Two-dimensional He⁺, 0.5 bohr off the centre of a cavity of radius 1: a lower bound from the local energy, built term by term

An electron moves in the xz plane at distance a from a nucleus A of charge 2, fixed on the z axis at z = −0.25. Its distance from the point B on that axis at z = 0.25 is b, and a hard wall confines it to b ≤ 1. E is the ground-state energy. In atomic units
  H = −∇²/2 + V, with V = −2/a.
A large variational calculation gives E ≈ −7.31207 (computed). The task is to prove a lower bound without a basis set.

The configurations are |a − b| ≤ 0.5 ≤ a + b with b ≤ 1. Let c = (a² + b² − 0.25)/(2ab), the cosine of the angle between the directions to A and B. The lowest state is unique and has no nodes, so it is a function of a and b. With Δ = ∇²,
  |∇a|² = 1, |∇b|² = 1, ∇a·∇b = c, Δa = 1/a, Δb = 1/b.

The local energy of φ = exp(−S) is
  W = Hφ/φ = V + ΔS/2 − |∇S|²/2.
For any state ψ of this form, integration by parts gives ⟨ψ|H − W|ψ⟩ = ∫|∇ψ − ψ∇φ/φ|²/2 ≥ 0, so E ≥ inf W (Barta's inequality). Here S must be finite inside the region. It may have cusps, but no kink across a line, which would add a delta function to W. W is concave in the coefficients of S, so optimizing them is a convex problem with one constraint for each configuration, and only a few constraints are active. Adding a multiple of f to S changes W at the rate Δf/2 − ∇S·∇f. It can raise the best bound by at most its coefficient times the sum of these rates, weighted by the active constraints' Lagrange multipliers. Limits are for ε → 0⁺. Where W diverges, the constraint is that its leading coefficient is not negative, and the rates are those of that coefficient. The rates use the printed coefficients. Multipliers and optimized values are only computed. The multipliers add up to 1, apart from those where W diverges, and negligible ones are left out. “Proved” means that W ≥ the bound, with its denominators cleared, was verified rigorously for all configurations by Bernstein subdivision. Proved bounds are rounded down, and the gaps and their percentages come from the bounds and E as printed.

Start with S = αa + β ln(1 − b²), for which
  W = (α − 4)/(2a) − α²/2 − 2β/(1 − b²) + 2αβbc/(1 − b²) − 2(β² + β)b²/(1 − b²)².
With β = 0 and α = 4, E ≥ −8 is proved, which leaves a gap of 0.69 to the computed E.
W is then constant, so every configuration is active.

Each new term comes from a scan of simple ones, with constants sized from the variational wave function. Every candidate in turn is added, with all the coefficients roughly optimized, and one is picked by how much of the gap it closes, with a penalty for a long Δf. The other candidates shown are sampled afterwards, favouring those that gain, but leaving out any that beat it or nearly tie. Pairs of the candidates shown are tried too, though some may be skipped. A pair is kept only if it looks clearly better than those tried that include the term picked and have no tiny coefficient. The search also tries dropping a term that it added earlier, or changing any constant in it. These tries are reported only when they are adopted.

Round 1. About 50 candidates are tried for a term γf, including these:
  f = ln(1 + b²), Δf = 4/(1 + b²)².
  f = (a² − b²)², Δf = 2.
  f = b², Δf = 4.
  f = b, Δf = 1/b. It makes εW → γ/2 at a = 0.5 + ε, b = ε, so γ ≥ 0.
  f = ln(2 − b²), Δf = −8/(b² − 2)².
With all the coefficients optimized again:
  f | best γ | bound
  ln(1 + b²) | no gain (meaning under about 1% of what is left to gain)
  (a² − b²)² | no gain
  b² | −0.18 | −7.99
  b | no gain
  ln(2 − b²) | 1.8 | −7.95
Keep ln(2 − b²), so that S = αa + β ln(1 − b²) + γ ln(2 − b²).
With γ = 1.8, β = −0.93 and α = 4, E ≥ −7.95 is proved, which leaves a gap of 0.64.
At the optimum, the active constraints are:
  (1) a = 0.58, b = 0.08 (on the axis, on the side of B): multiplier 0.77
  (2) a = 1.16, b = 0.66 (on the axis, on the side of B): multiplier 0.23
  (3) a = ε, b = 0.5 + ε (at A): εW → α/2 − 2, multiplier 6.8
Constraint (1) lies on a = 0.5 + b, where
  W = (α − 4)/(1 + 2b) − 2β/(1 − b²) − 2βb²/(1 − b²)² − 2γ/(2 − b²) − 2γb²/(2 − b²)² − (α − 2βb/(1 − b²) − 2γb/(2 − b²))²/2.

Round 2. About 45 candidates are tried for a term δf, including these:
  f = a²/(0.5 + a), Δf = 4/(0.5 + a) − 5a/(0.5 + a)² + 2a²/(0.5 + a)³.
  f = (a² − b²)².
  f = b⁴, Δf = 16b².
  f = b³, Δf = 9b.
  f = a/(0.3 + b²), Δf = 1/(a(0.3 + b²)) − 4a/(0.3 + b²)² − 4bc/(0.3 + b²)² + 8ab²/(0.3 + b²)³.
With all the coefficients optimized again:
  f | rates at (1), (2), (3) | weighted sum | best δ | bound
  a²/(0.5 + a) | −2.3, −3.8, 0 | −2.6 | −0.063 | −7.92
  (a² − b²)² | −1.6, −7.5, 0 | −3.0 | −0.23 | −7.72
  b⁴ | 0.043, −1.9, 0 | −0.40 | −0.049 | −7.94
  b³ | 0.28, −3.1, 0 | −0.50 | −0.033 | −7.94
  a/(0.3 + b²) | −20, 5.8, 0.91 | −7.9 | −0.0091 | −7.90
Keep (a² − b²)², so that S = αa + β ln(1 − b²) + γ ln(2 − b²) + δ(a² − b²)².
With δ = −0.23, γ = 1.8, β = −1 and α = 4.01, E ≥ −7.74 is proved, which leaves a gap of 0.43.
At the optimum, the active constraints are:
  (1) a = 0.46, b = 0.38 (on the side of B): multiplier 0.7
  (2) a = 0.045, b = 0.545 (on the axis, on the side of A): multiplier 0.3
  (3) a = 0.5, b = 1 − ε (at the wall, on the axis, on the side of A): ε²W → −β²/2 − β/2, multiplier 0.53
Constraint (2) lies on a = b − 0.5, where
  W = δ(2b − 1)² − 4δb(2b − 1) + 4δb² − 2β/(1 − b²) − 2βb²/(1 − b²)² − 2γ/(2 − b²) − 2γb²/(2 − b²)² + (α − 4)/(2b − 1) − (α − 0.5δ(2b − 1)(4b − 1) + δb(4b − 1) − 2βb/(1 − b²) − 2γb/(2 − b²))²/2.

Round 3. About 45 candidates are tried for a term ηf, including these:
  f = b²/(0.5 + a), Δf = 4/(0.5 + a) − b²/(a(0.5 + a)²) − 4bc/(0.5 + a)² + 2b²/(0.5 + a)³.
  f = a²/(0.2 + a²), Δf = −20(5a² − 1)/(1 + 5a²)³.
  f = a³, Δf = 9a.
  f = ln(0.5 + a), Δf = 2/(a(1 + 2a)²).
  f = b⁴/(0.2 + a), Δf = 16b²/(0.2 + a) − b⁴/(a(0.2 + a)²) − 8b³c/(0.2 + a)² + 2b⁴/(0.2 + a)³.
  f = b³.
  f = ln(3 + a² − b²), Δf = −1/(3 + a² − b²)².
With all the coefficients optimized again:
  f | rates at (1), (2), (3) | weighted sum | best η | bound
  b²/(0.5 + a) | 1.4, −14, 0 | −3.2 | −0.086 | −7.51
  a²/(0.2 + a²) | −4.4, 7.7, 0 | −0.77 | −0.033 | −7.70
  a³ | −0.49, 0.18, 0 | −0.29 | −0.064 | −7.71
  ln(0.5 + a) | −3.6, 11, 0 | 0.78 | 0.055 | −7.70
  b⁴/(0.2 + a) | 1.4, −16, 0 | −3.8 | −0.049 | −7.55
  b³ | 1.1, −1.4, 0 | 0.35 | 0.057 | −7.70
  ln(3 + a² − b²) | −0.92, 1.5, 0 | −0.19 | −0.13 | −7.71
Keep b²/(0.5 + a), so that S = αa + β ln(1 − b²) + γ ln(2 − b²) + δ(a² − b²)² + ηb²/(0.5 + a).
With η = −0.09, δ = −0.23, γ = 1.54, β = −0.996 and α = 3.91, E ≥ −7.517 is proved, which leaves a gap of 0.20.
At the optimum, the active constraints are:
  (1) a = 0.19, b = 0.31 (between A and B): multiplier 0.53
  (2) a = 0.84, b = 0.71 (on the side of B): multiplier 0.23
  (3) a = 0.21, b = 0.71 (on the axis, on the side of A): multiplier 0.21
  (4) a = 0.007, b = 0.507 (on the axis, on the side of A): multiplier 0.03
  (5) a = 0.5, b = 1 − ε (at the wall, on the axis, on the side of A): ε²W → −β²/2 − β/2, multiplier 0.41

Round 4. About 40 candidates are tried for a term ζf, including these:
  f = a/(1 + b²), Δf = 1/(a(1 + b²)) − 4a/(1 + b²)² − 4bc/(1 + b²)² + 8ab²/(1 + b²)³.
  f = b. It makes εW → ζ/2 at a = 0.5 + ε, b = ε, so ζ ≥ 0.
  f = b⁴.
  f = ab, Δf = a/b + b/a + 2c. It makes εW → ζ/4 at a = 0.5 + ε, b = ε, so ζ ≥ 0.
  f = a²/(0.1 + a²), Δf = 4/(0.1 + a²) − 12a²/(0.1 + a²)² + 8a⁴/(0.1 + a²)³.
  f = a²b², Δf = 4a² + 4b² + 8abc.
With all the coefficients optimized again:
  f | rates at (1), (2), (3), (4), (5) | weighted sum | best ζ | bound
  a/(1 + b²) | −1.2, −1.3, −1.8, 53, 0 | 0.28 | 0.35 | −7.462
  b | 5.5, −3.8, −4.3, −3.2, 0 | 1.0 | 0.027 | −7.500
  b⁴ | 1.2, −2.4, −3.1, −0.11, 0 | −0.57 | −0.032 | −7.502
  ab | −0.34, −5.4, −1.8, 35, 0 | −0.75 | no gain
  a²/(0.1 + a²) | −2.8, −1.5, −6.4, 19, 0 | −2.6 | no gain
  a²b² | −0.026, −4.3, 0.32, 0.51, 0 | −0.92 | −0.070 | −7.487
Keep a/(1 + b²), so that S = αa + β ln(1 − b²) + γ ln(2 − b²) + δ(a² − b²)² + ηb²/(0.5 + a) + ζa/(1 + b²).
With ζ = 0.4, η = −0.176, δ = −0.39, γ = 1.1, β = −0.995 and α = 3.53, E ≥ −7.467 is proved, which leaves a gap of 0.15.

In all, S = 3.53a − 0.995 ln(1 − b²) + 1.1 ln(2 − b²) − 0.39(a² − b²)² − 0.176b²/(0.5 + a) + 0.4a/(1 + b²)
gives E ≥ −7.467. The gap is 23% of the first one. Optimized, all the terms give −7.462, and leaving out one that was added earlier would give:
  without ln(2 − b²): −7.56
  without (a² − b²)²: −7.70
  without b²/(0.5 + a): −7.66